Keeping one direction of a positive remainder for a quadratic-plus-quartic potential on the line

(a) A particle on the line has H = −d²/dx² + V with V = 9x⁴ + x²/4 (ħ²/2m = 1). E₀ is its lowest energy among odd states. Compare V with a solvable potential, then improve that bound by the Cauchy–Schwarz inequality.
(b) As in (a), with V = 9x⁴ + x².

Bounds are rounded outwards (lower ones down, upper ones up). Percentages come from the rounded numbers as printed.

(a) Writing ψ = xf(|x|) makes f a radial function in 3 dimensions, with ∇²f = f″ + 2f′/x and weight x². Below, x stands for |x|.

With the harmonic potential V₀ = 16x², H₀ has levels eₙ = 4(4n + 3). It has φ = e^(−2x²) at energy e₀ = 12 and a gap Δ = 16 above it. The remainder P = V − V₀ + 441/64 is nonnegative,
  V − V₀ + 441/64 = 9x⁴ − 63x²/4 + 441/64 = 9(x² − 7/8)² ≥ 0
and dropping it gives E₀ ≥ 12 − 441/64 = 327/64.

Keep instead P ≥ |Pφ⟩⟨Pφ|/⟨P⟩ and H₀ ≥ e₀ + Δ(1 − |φ⟩⟨φ|). Their sum exceeds e₀ by at least the lower eigenvalue δ of a 2 × 2 matrix on the span of φ and Pφ, with trace Δ + ⟨P²⟩/⟨P⟩ and determinant Δ⟨P⟩. Averaging over the normalized φ², ⟨xⁿ⁺²⟩/⟨xⁿ⟩ = (n + 3)/8, so ⟨x²⟩ = 3/8, ⟨x⁴⟩ = 15/64, ⟨x⁶⟩ = 105/512 and ⟨x⁸⟩ = 945/4096. Then
  ⟨P⟩ = ⟨9x⁴ − 63x²/4 + 441/64⟩ = 135/64 − 189/32 + 441/64 = 99/32
  ⟨P²⟩ = ⟨81x⁸ − 567x⁶/2 + 11907x⁴/32 − 27783x²/128 + 194481/4096⟩ = 76545/4096 − 59535/1024 + 178605/2048 − 83349/1024 + 194481/4096 = 14175/1024
  trace = 16 + (14175/1024)/(99/32) = 7207/352 and determinant = 99/2
so E₀ ≥ 327/64 + δ = 327/64 + 7207/704 − √((7207/704)² − 99/2) > 7.910. From above, φ itself gives E₀ ≤ 327/64 + 99/32 = 525/64 < 8.204.

Take f = (1 + x²)φ with φ = e^(−5x²/2), so that f′/φ = −5x³ − 3x. Averaging over the normalized φ², ⟨xⁿ⁺²⟩/⟨xⁿ⟩ = (n + 3)/10, so ⟨x²⟩ = 3/10, ⟨x⁴⟩ = 3/20, ⟨x⁶⟩ = 21/200 and ⟨x⁸⟩ = 189/2000. Then
  norm = ⟨x⁴ + 2x² + 1⟩ = 3/20 + 3/5 + 1 = 7/4
  kinetic = ⟨25x⁶ + 30x⁴ + 9x²⟩ = 21/8 + 9/2 + 27/10 = 393/40
  potential = ⟨9x⁸ + 73x⁶/4 + 19x⁴/2 + x²/4⟩ = 1701/2000 + 1533/800 + 57/40 + 3/40 = 17067/4000
and E₀ ≤ (393/40 + 17067/4000)/(7/4) = 56367/7000 < 8.053.

So 7.910 ≤ E₀ ≤ 8.053, a gap of 1.8% of the height above the bottom of the well. Numerically (uncertified) E₀ ≈ 8.0116. On the same scale the lower bounds 5.109 and 7.910 miss it by 36% and 1.3%, and the upper bounds 8.204 and 8.053 by 2.4% and 0.52%. The projection recovers 96% of what dropping P lost.

(b) With the harmonic potential V₀ = 81x²/4, H₀ has levels eₙ = (9/2)(4n + 3). It has φ = e^(−9x²/4) at energy e₀ = 27/2 and a gap Δ = 18 above it. The remainder P = V − V₀ + 31/3 is nonnegative,
  V − V₀ + 31/3 = 9x⁴ − 77x²/4 + 31/3 = 9(x² − 77/72)² + 23/576 ≥ 0
and dropping it gives E₀ ≥ 27/2 − 31/3 = 19/6.

Averaging over the normalized φ², ⟨xⁿ⁺²⟩/⟨xⁿ⟩ = (n + 3)/9, so ⟨x²⟩ = 1/3, ⟨x⁴⟩ = 5/27, ⟨x⁶⟩ = 35/243 and ⟨x⁸⟩ = 35/243. Then
  ⟨P⟩ = ⟨9x⁴ − 77x²/4 + 31/3⟩ = 5/3 − 77/12 + 31/3 = 67/12
  ⟨P²⟩ = ⟨81x⁸ − 693x⁶/2 + 8905x⁴/16 − 2387x²/6 + 961/9⟩ = 35/3 − 2695/54 + 44525/432 − 2387/18 + 961/9 = 5615/144
  trace = 18 + (5615/144)/(67/12) = 20087/804 and determinant = 201/2
so E₀ ≥ 19/6 + δ = 19/6 + 20087/1608 − √((20087/1608)² − 201/2) > 8.205. From above, φ itself gives E₀ ≤ 19/6 + 67/12 = 35/4 = 8.75.

Take f = (1 + x²)φ with φ = e^(−5x²/2), so that f′/φ = −5x³ − 3x. Averaging over the normalized φ², ⟨xⁿ⁺²⟩/⟨xⁿ⟩ = (n + 3)/10, so ⟨x²⟩ = 3/10, ⟨x⁴⟩ = 3/20, ⟨x⁶⟩ = 21/200 and ⟨x⁸⟩ = 189/2000. Then
  norm = ⟨x⁴ + 2x² + 1⟩ = 3/20 + 3/5 + 1 = 7/4
  kinetic = ⟨25x⁶ + 30x⁴ + 9x²⟩ = 21/8 + 9/2 + 27/10 = 393/40
  potential = ⟨9x⁸ + 19x⁶ + 11x⁴ + x²⟩ = 1701/2000 + 399/200 + 33/20 + 3/10 = 9591/2000
and E₀ ≤ (393/40 + 9591/2000)/(7/4) = 29241/3500 < 8.355.

So 8.205 ≤ E₀ ≤ 8.355, a gap of 1.8% of the height above the bottom of the well. Numerically (uncertified) E₀ ≈ 8.3308. On the same scale the lower bounds 3.166 and 8.205 miss it by 62% and 1.5%, and the upper bounds 8.750 and 8.355 by 5.0% and 0.29%. The projection recovers 98% of what dropping P lost.